Bazley's bounds for two particles on a 4-sphere, with inverse-quartic repulsion

Two spin-½ fermions on the surface of a 4-sphere in ℝ⁵ have H = −½(∇₁² + ∇₂²) + V, with V = 2/r⁴ along the chord r, for unit radius. E is the lowest level of symmetry ¹P°, whose states are functions of r times z₁ + z₂.

Bounds are rounded outwards (lower ones down, upper ones up). Gaps come from the printed numbers.

Write the state as f(r) times the free state with orbital momenta 0 and 1. On f, H = 2 + K + V, and means ⟨…⟩ have the weight r³(4 − r²)² on [0, 2]. Here Krᵏ = ¼k(k + 8) rᵏ − k(k + 2) rᵏ⁻², so Kr² = −8 + 5r². ⟨Krᵏ⟩ = 0 gives ⟨r²⟩ = 8/5, ⟨r⁴⟩ = 16/5, ⟨r⁶⟩ = 256/35 and ⟨r⁸⟩ = 128/7.

K has eigenfunctions f₀ = 1 and f₁ = 1 − (5/8)r², at 0 and 5, and ⟨f₁²⟩ = ⟨1 − (5/4)r² + (25/64)r⁴⟩ = 1 − 2 + 5/4 = 1/4. If P projects on the first n, Schwarz's inequality gives Bazley's V ≥ P(PV⁻¹P)⁻¹P. K plus this smaller operator is an n × n matrix with all other levels untouched, so its levels are lower bounds. V⁻¹ = r⁴/2 needs
⟨f₀|r⁴|f₀⟩ = ⟨r⁴⟩ = 16/5
⟨f₀|r⁴|f₁⟩ = ⟨r⁴ − (5/8)r⁶⟩ = 16/5 − 32/7 = −48/35
⟨f₁|r⁴|f₁⟩ = ⟨r⁴ − (5/4)r⁶ + (25/64)r⁸⟩ = 16/5 − 64/7 + 50/7 = 6/5.
Normalized, V⁻¹ ≈ [[1.600, −1.371], [−1.371, 2.400]], which is inverted before rounding.
n = 1 gives the level 2/(16/5) ≈ 0.625 < 5, so E − 2 ≥ 0.625.
For n = 2, inverting and adding K gives [[1.225, 0.700], [0.700, 5.817]], with lowest eigenvalue 3.521 − √(2.296² + 0.700²) ≈ 1.121 < 12, so E − 2 ≥ 1.120.

Against the weight's r³, ⟨r⁻⁴⟩ diverges, so first-order theory gives no upper bound. Here are the bounds on E − 2, with gaps relative to V's shift of this level, about 1.44.
n | lower | below the final upper bound
1 | 0.625 | 57%
2 | 1.120 | 22%
4 | 1.412 | 2.1%
8 | 1.44193 | 0.046%
16 | 1.442528 | 0.0044%
32 | 1.44259082 | 2.1×10⁻⁵%
The last step divides the gap by 0.0044/(2.1×10⁻⁵) ≈ 210. Inner projections and Rayleigh–Ritz on 24 powers of r, odd ones included and the trial ones starting at r (0.26 s), give 1.4425911193 ≤ E − 2 ≤ 1.4425911220. Altogether 3.4425911193 ≤ E ≤ 3.4425911220.